Finite-size gap criteria for a qutrit chain with a matrix-product ground state

On an infinite chain with the states |0⟩, |1⟩, |2⟩, Ω has amplitudes ⋯A(s₁)A(s₂)⋯, where
A(0) = [[1,−2], [2,1]]
A(1) = [[1,−1], [−2,1]]
A(2) = [[1,−2], [1,−1]]
In H = Σhᵢ, each h projects 2 adjacent sites on the kernel of their density matrix in Ω. Bound the bulk gap Δ.

All bounds are rounded outwards (lower ones down, upper ones up). The percentage width comes from the printed bounds, as does the percentage after “at least”, which is rounded down.

The entries of A(s₁)A(s₂) give the 2-site states that occur in Ω:
(1,1): −3|00⟩ + 5|01⟩ − |02⟩ − |10⟩ + 3|11⟩ − 3|20⟩ + 5|21⟩ − |22⟩
(1,2): −4|00⟩ − 3|01⟩ − 3|10⟩ − 2|11⟩ − |12⟩ − 4|20⟩ − 3|21⟩
(2,1): 4|00⟩ + 3|02⟩ − 4|11⟩ − |12⟩ − |20⟩ + 3|21⟩
(2,2): −3|00⟩ − |01⟩ − 5|02⟩ + 5|10⟩ + 3|11⟩ + 3|12⟩ − 3|20⟩ − 2|21⟩ − |22⟩
They span 4 of 9 dimensions. Products of length 2 span all 2×2 matrices and 3 sites have exactly 4 zero-energy states. So on any longer stretch those differ only by their end indices, and Ω is the infinite chain's only one. The range of h is the orthogonal complement, spanned by these vectors:
|00⟩ − |01⟩ − |10⟩ + |11⟩ − 4|22⟩
2|00⟩ − 2|01⟩ − |02⟩ − 2|10⟩ + 2|11⟩ + |12⟩ − |20⟩ + |21⟩ + |22⟩
2|00⟩ + |01⟩ + 2|02⟩ − |10⟩ + 2|11⟩ + 2|12⟩ − 2|20⟩ − 2|21⟩
|00⟩ + 2|01⟩ − 2|02⟩ − 2|10⟩ − 2|11⟩ + 3|12⟩ − |21⟩
3|00⟩ + |01⟩ − 5|02⟩ − |10⟩ − 5|12⟩ − |20⟩ − |21⟩

H² is H plus anticommutators, and only those of overlapping terms can be negative. Projectors obey {h₁,h₂} ≥ −c(h₁ + h₂), where c² is the largest eigenvalue x < 1 of h₁h₂. Its distinct blocks with such an x above 0:
On the 27 states connected to |000⟩ h₁ and h₂ have ranks 15 and 15; x = 0.789
So c ≤ 0.889: H² ≥ (1 − 2c)H has coefficient −0.778 and fails.

Finite-size criteria. Let εₘ be the least nonzero level of m consecutive terms. Here ε₅ ≥ 0.0901, so for weights wⱼ the translates of (Σwⱼhⱼ)² sum to at least ε₅(Σwⱼ)²H/5, by Cauchy–Schwarz. That sum counts the products of terms n apart with weight qₙ = Σwⱼwⱼ₊ₙ. Compared with q₁H², it lacks only products of commuting terms, which are ≥ 0, and h² = h bounds its excess.
Knabe's flat weights: w = (1, 1, 1, 1, 1), q = (5, 4, 3, 2, 1), so 4H² + H ≥ (5²/5)·0.0901H, which is empty unless ε₅ > 1/5.
Gosset and Mozgunov's j(m + 1 − j): w = (5, 8, 9, 8, 5), q = (259, 224, 154, 80, 25), so 224H² + 35H ≥ (35²/5)·0.0901H, which is empty unless ε₅ > 1/7.

The transfer map E(X) = ΣA(s)XA(s)ᵀ is [[3,−5,−5,9], [1,1,−4,−1], [1,−4,1,−1], [9,−1,−1,3]] on X₁₁,X₁₂,X₂₁,X₂₂. From (x − 5)(x − 12)(x² + 9x + 26) = 0 its top eigenvalue is λ = 12, with left eigenvector L = [[133,−54], [−54,145]] and right R = diag(1, 1). The next in modulus is 5.10e^(±0.84πi), so the correlation length is 1.17.

One site has density matrix [[1390,126,648], [126,1315,72], [648,72,631]]/3336. A single mode Σₓe^(ikx)(Oₓ − ⟨O⟩)Ω is orthogonal to Ω, so Δ is at most its energy f/S, where f and S are the Fourier sums over all x of ⟨O₀†HOₓ⟩ and of the connected Cₓ = ⟨O₀†Oₓ⟩. Cₓ and S come from unrounded values:
O | ⟨O⟩ | C₀, C₁, C₂ | f | k | S | Δ ≤
|0⟩⟨0| | 5/12 | 35/144, 0, 0 | 0.2926 + 0.005841 cos k | π | 35/144 | 1.18
|0⟩⟨1| | 21/556 | 0.393, 0.00994, 0.0400 | 0.2218 + 0.02713 cos k | π | 0.4252 | 0.458
|0⟩⟨2| | 27/139 | 0.151, −0.000486, 0.00720 | 0.1902 + 0.01288 cos k | π | 0.1675 | 1.06
|1⟩⟨0| | 21/556 | 0.415, 0.00994, 0.0400 | 0.32626 + 0.079588 cos k | π | 0.44773 | 0.551
|1⟩⟨1| | 0.394 | 0.239, 0.0269, 0.0180 | 0.1953 + 0.1140 cos k | π | 0.2911 | 0.280
|1⟩⟨2| | 3/139 | 0.189, −0.00691, 0.0109 | 0.1992 − 0.005619 cos k | π | 0.2226 | 0.921
|2⟩⟨0| | 27/139 | 0.379, −0.000486, 0.00720 | 0.5097 + 0.01990 cos k | π | 0.3950 | 1.24
|2⟩⟨1| | 3/139 | 0.394, −0.00691, 0.0109 | 0.537 − 0.0128 cos k | π | 0.428 | 1.29
|2⟩⟨2| | 0.189 | 0.153, −0.0288, 0.0147 | 0.17622 − 0.0046493 cos k | π | 0.25509 | 0.710
Optimizing a plane wave of one tensor B that replaces the A's on 1, 2, 3, 4, 5 sites (8, 24, 72, 216, 648 parameters, 2 s) gives Δ ≤ 0.0896, 0.0776, 0.0769, 0.0768, 0.0768 at k = π.

The lower bounds from each length follow, but no length makes a finite-size criterion positive. A semidefinite program also finds a γ for which H² − γH splits into positive m-term pieces and positive distant products, so Δ ≥ γ.
m | largest matrix | εₘ ≥ | unknowns in the program | γ | seconds
2 | 27 | 0.1117 | 15 | fails (≈ −0.25) | 0.02
3 | 81 | 0.1046 | 276 | 0.0466 | 0.1
4 | 243 | 0.0940 | 3003 | 0.0715 | 9.9
5 | 729 | 0.0901 | – | not run | 0.6

So 0.0715 ≤ Δ ≤ 0.0768, a width of 6.9% of the upper bound. The level ε₅ exceeds Δ by at least 17%.

Multiplying A(1) by t and rebuilding h gives these brackets, from γ on 3 terms and B on 4 sites:
t | correlation length | Δ
1/3 | 3.57 | 0 to 0.00631
1/2 | 2.68 | 0 to 0.0193
1 | 1.17 | 0.0466 to 0.0768
2 | 0.951 | 0.0648 to 0.0686
3 | 0.770 | 0.0526 to 0.0569